Completing the square for H₇⁶⁺ as a pentagonal umbrella

Nucleus 1 (charge 1) is at (0,0,0); nuclei 2–6 (charge 1) are at height z = −1.25, 2.125 from the z axis, at azimuths 0°, 72°, …, 288°; nucleus 7 (charge 1) is at (0,0,1.5). They are held fixed. An electron in ℝ³, at distances r₁, …, r₇ from them, has H = −½Δ − 1/r₁ − … − 1/r₇ in atomic units. We bound its ground energy E from below by an inequality that holds point by point.

Bounds are rounded outwards (lower ones down, upper ones up). Gaps, and the percentages of them closed, come from the printed numbers.

For any real vector field F, ‖∇ψ + Fψ‖² ≥ 0 shows that E is at least the infimum of W = V + ½div F − ½|F|², V being H's potential. With unit vectors uᵢ pointing away from the nuclei, div uᵢ = 2/rᵢ. So F = u₁ + u₂ + u₃ + u₄ + u₅ + u₆ + u₇ cancels V exactly, but reaches |F| = 7 far away and proves only E ≥ −24.5.

The point group C₅v makes the sites within {2–6} equivalent. The distances are
site | to 1 | to 2 | to 3 | to 4 | to 5 | to 6 | to 7
1 | 0 | 2.47 | 2.47 | 2.47 | 2.47 | 2.47 | 1.5
2 | 2.47 | 0 | 2.50 | 4.04 | 4.04 | 2.50 | 3.48
7 | 1.5 | 3.48 | 3.48 | 3.48 | 3.48 | 3.48 | 0

Keep those cusps but let F = Σ fᵢuᵢ weaken with tᵢ = rᵢ/(rᵢ + 2.5). Then V + ½div F = Σ [(fᵢ − Zᵢ)/rᵢ + ½uᵢ·∇fᵢ], Zᵢ being the charges. Tuning the coefficients, and then searching among round ones nearby, gives
f₁ = 1 − 1.6t₁ − 0.5t₁² + 0.6t₁(t₂+t₃+t₄+t₅+t₆) − 0.6t₁t₇,
f₂ = 1 − 2.3t₂ − 2.9t₂² − 0.1t₂t₁ + 2.2t₂(t₃+t₆) − 0.3t₂(t₄+t₅) + 0.8t₂t₇,
f₇ = 1 − 1.7t₇ − 1.7t₇² − 0.5t₇t₁ + 0.5t₇(t₂+t₃+t₄+t₅+t₆),
and the others by symmetry. Far away every t is 1, so Σ fᵢ = 1.3 + 5×0.3 + (−0.4) = 2.4 and W = −2.88. At some nearer points, in floating point, with W from the two rounded columns before it:
point | all tᵢ | all fᵢ | V + ½div F | ½F² | W
centroid | 0.21 0.47 0.47 0.47 0.47 0.47 0.47 | 0.88 0.28 0.28 0.28 0.28 0.28 0.34 | −2.962 | 0.354 | −3.316
midway 1–7 | 0.23 0.54 0.54 0.54 0.54 0.54 0.23 | 0.95 0.11 0.11 0.11 0.11 0.11 0.80 | −2.585 | 0.134 | −2.719
midway 1–2 | 0.33 0.33 0.46 0.55 0.55 0.46 0.49 | 0.79 0.60 0.24 0.14 0.14 0.24 0.26 | −2.873 | 0.199 | −3.072
midway 2–3 | 0.46 0.33 0.33 0.56 0.61 0.56 0.56 | 0.66 0.58 0.58 0.05 0.15 0.05 0.04 | −2.633 | 0.397 | −3.030
midway 2–7 | 0.30 0.41 0.50 0.57 0.57 0.50 0.41 | 0.86 0.45 0.20 0.10 0.10 0.20 0.48 | −2.621 | 0.675 | −3.296
At a nucleus W stays finite, but can depend on the direction of approach: −3.24 ± 0.02 at 1, −2.99 ± 0.34 at 2 and −2.89 ± 0.44 at 7. The lowest value that a search finds is −3.346, at the distances 1.4, 2.1, 2.1, 2.1, 2.1, 2.1, 2.9 from the nuclei. Points prove nothing between them, so interval arithmetic covers space, up to symmetry, with about 20000 boxes, and proves W ≥ −3.35 in all of them and beyond. Hence E ≥ −3.35.

W is concave in the coefficients, so tuning them is a convex problem. The proved floors below come from unrounded coefficients, tuned with a penalty on their size and a margin far away to spare boxes; the last column is the optimum without those, on sample points and uncertified. If ten million boxes give no proof, the penalty is raised, and the table counts only the last try. Gaps are measured from the top of −3.1718 ≤ E ≤ −3.1693, which 17 Sturmian shells give in 4.7 s.
terms in fᵢ | coefficients | E ≥ | gap/(−E) | boxes | time | optimum
tᵢ | 3 | −4.45 | 40% | 2000 | 0.7 s | −4.39
up to tᵢ² | 6 | −3.84 | 21% | 1000000 | 2.2 s | −3.81
up to tᵢ⁴ | 12 | −3.44 | 8.5% | 30000 | 0.8 s | −3.37
up to tᵢ², tᵢtⱼ | 14 | −3.231 | 1.9% | 6000000 | 65 s | −3.222
up to tᵢ³, tᵢtⱼ | 17 | −3.213 | 1.4% | 7000000 | 84 s | −3.211
up to tᵢ⁴, tᵢtⱼ, tᵢ²tⱼ, tᵢtⱼ² | 36 | −3.193 | 0.75% | 5000000 | 56 s | −3.180

From the optimum −3.81, two more powers of tᵢ close 69% of the gap, and the products tᵢtⱼ instead close 92%. Leaving out one product and its symmetric partners lowers the optimum −3.222 to −3.319 for t₂t₄ (4.04 apart), −3.294 for t₁t₂ (2.47 apart), −3.269 for t₁t₇ (1.5 apart), −3.256 for t₂t₇ (3.48 apart) and −3.239 for t₂t₃ (2.50 apart).